A moment bootstrap for the t–J model on the tetragonal lattice at n = 1/2

Spin-½ electrons move on an infinite three-dimensional lattice, and the operators c are projected so that no site is doubly occupied. The bond vectors, in the lattice basis, are of two types:
  α (in the layers): (1,0,0), (0,1,0), with t = 1, J = 0.4
  β (between layers): (0,0,1), with t = 0.8, J = 0.26
Each site has six bonds.

  H = Σ_bonds [−t T_ij + J(S_i·S_j − (1/4) n_i n_j)],

with T_ij = Σ_σ (c†_iσ c_jσ + h.c.), n_i = n_i↑ + n_i↓ and S_i the spin at i. There are n = 1/2 electrons per site, and e is the ground-state energy per site. Which families of operators raise the lower bound on e most?

Bounds on e are rounded outwards (lower ones down, upper ones up), and a tiny safety margin can shift even round values. Gaps and percentages come from the rounded bounds.

For any operators O_a, the matrix ⟨O_a† O_b⟩ is positive semidefinite. The expectation values (moments) of a ground state averaged over the symmetries of H obey this. So the least energy of all symmetric moments that do, and that have the given density, is a lower bound, which a sum of squares certifies. Sites are named by position, so 100 is the site at (1,0,0). The equation of motion
  [c↑(111), H] = −[c↑(011) + c↑(101) + c↑(121) + c↑(211)] − 0.8 [c↑(110) + c↑(112)] − 0.1 [n(011) + n(101) + n(121) + n(211)] c↑(111) + 0.2([S(011) + S(101) + S(121) + S(211)]·σ c(111))↑ + 0.5 n(111) [c↑(011) + c↑(101) + c↑(121) + c↑(211)] − (S(111)·σ [c(011) + c(101) + c(121) + c(211)])↑ − 0.065 [n(110) + n(112)] c↑(111) + 0.13([S(110) + S(112)]·σ c(111))↑ + 0.4 n(111) [c↑(110) + c↑(112)] − 0.8(S(111)·σ [c(110) + c(112)])↑
suggests which O to try, with σ the Pauli matrices.

Positive density matrices on single bonds, kept throughout, give e ≥ −2.8001. At that optimum the amplitudes g = ⟨c†_i↑ c_j↑⟩ around a site have Σg² = 6 × 0.250² ≈ 0.375, above Pauli's limit ⟨n↑⟩(1 − ⟨n↑⟩) = 0.250 × 0.750 ≈ 0.188. Operators are taken from windows: those of radius 0 to 2, counted in bonds, around the sites 000 010 100 hold 3, 16 and 47 sites. Taking as O every c_i and c†_i in the largest window gives −1.6496. That optimum has Σg² = 4 × 0.130² + 2 × 0.108² ≈ 0.091. The site is empty, spin up or spin down with probabilities 0.500, 0.250 and 0.250, and Cauchy–Schwarz limits Σg² to 0.500 × 0.250 ≈ 0.125. With windows of radius 0, 1 and 2 this bound is −2.8001, −1.7411 and −1.6496.

Upper bounds come from trial states. Uncorrelated sites, filled at random, have energy −0.06625. A Fermi sea with one fixed spin direction on each site (a net spin of 0.25 per site) gives e ≤ −0.9395. Separate rods holding 2/3 of the bonds, in matrix-product states of bond dimension 120, give e ≤ −0.9275. A gap is the distance from a lower bound to −0.9395, relative to the energy −0.06625 + 0.9395 ≈ 0.8733 gained over the uncorrelated sites.

Each round now tries every remaining family and keeps the best. One-site operators fill the window of radius 2, and the others that of radius 1, which has 22 bonds. Here a pair i, j is a bond; l is two bonds from i; ñ_i = n_i − 2/3. Adjoints and all spin components are included. The 5-site ρ is the density matrix of the sites 000 001 010 100 110. A ground state also has ⟨[H, O]⟩ = 0, which is tried for number-conserving O of low degree whose equation needs no new moments. Each entry is the rise of the rounded lower bound, in percent of the distance 0.7101 from −1.6496 to the upper bound, and 0 stands for anything under 0.05.
family | new moments at first | round 1 | round 2 | round 3
{n_i, S_i, c†_i c_j} | 279 | 4.8 | 0.7 | 0.2
c_i c_j | 62 | 0 | 0 | 0
ñ_i c_j | 177 | 16.7 | 0.8 | kept
S_i c_j | 262 | 51.4 | kept | kept
S_i S_j | 85 | 3.7 | 0 | 0
c†_i c_l | 355 | 0 | 0 | 0
c_i c_l | 213 | 0 | 0 | 0.1
5-site ρ | 294 | 16.8 | 0.3 | 0.2
⟨[H, O]⟩ = 0 | 0 | no equations | no equations | no equations
Most of what 5-site ρ offered in round 1 is also supplied by S_i c_j. Most of what ñ_i c_j offered in round 1 is also supplied by S_i c_j.

In the ladder each row adds to those above it. The last columns are some uncertified means at one optimum. Sums and limits use their unrounded values.
added | moments | largest matrix | seconds for this solve alone | lower bound | gap | T_ij on α | S_i·S_j on α | n_i n_j on α | T_ij on β | S_i·S_j on β | Σg² | its Cauchy–Schwarz limit
bonds only | 7 | 2 | <0.1 | −2.8001 | 213% | 1.000 | 0.000 | 0.000 | 1.000 | 0.000 | 0.375 | 0.125
c_i | 46 | 47 | <0.1 | −1.6496 | 81% | 0.519 | −0.181 | 0.241 | 0.433 | −0.213 | 0.091 | 0.125
S_i c_j | 308 | 91 | 0.9 | −1.2848 | 40% | 0.440 | −0.047 | 0.248 | 0.358 | −0.040 | 0.064 | 0.125
ñ_i c_j | 615 | 135 | 3 | −1.2788 | 39% | 0.443 | −0.047 | 0.209 | 0.359 | −0.048 | 0.065 | 0.125
5-site ρ | 853 | 135 | 3 | −1.2774 | 39% | 0.439 | −0.049 | 0.210 | 0.364 | −0.044 | 0.065 | 0.125
all the others at once | 2344 | 206 | 24 | −1.2761 | 39% | 0.438 | −0.050 | 0.210 | 0.365 | −0.043 | 0.065 | 0.125
A spin with six neighbours has Σ_j S_i·S_j ≥ −2. In the row 'c_i', a site holds a spin with probability 0.500, which allows −1.000, yet the sum is −1.148. The later rows respect this to 0.01.

From the bound −1.2774 after round 3, leaving out c_i costs 0.4277; S_i c_j costs 0.1555; ñ_i c_j costs 0.0055; 5-site ρ costs 0.0014.

The gap 0.3366 of the best bound splits among the terms of H by the difference of their uncertified means:
term | coefficient per site | mean in the bound | in the best trial state | part of the gap
T_ij on α bonds | −2 | 0.4383 | 0.3556 | 0.165
S_i·S_j on α bonds | 0.8 | −0.0498 | 0.0546 | 0.084
n_i n_j on α bonds | −0.2 | 0.2101 | 0.2184 | −0.002
T_ij on β bonds | −0.8 | 0.3650 | 0.2854 | 0.064
S_i·S_j on β bonds | 0.26 | −0.0425 | 0.0574 | 0.026
n_i n_j on β bonds | −0.065 | 0.2226 | 0.2296 | −0.0005

Result: −1.2761 ≤ e ≤ −0.9395, a gap of 39%.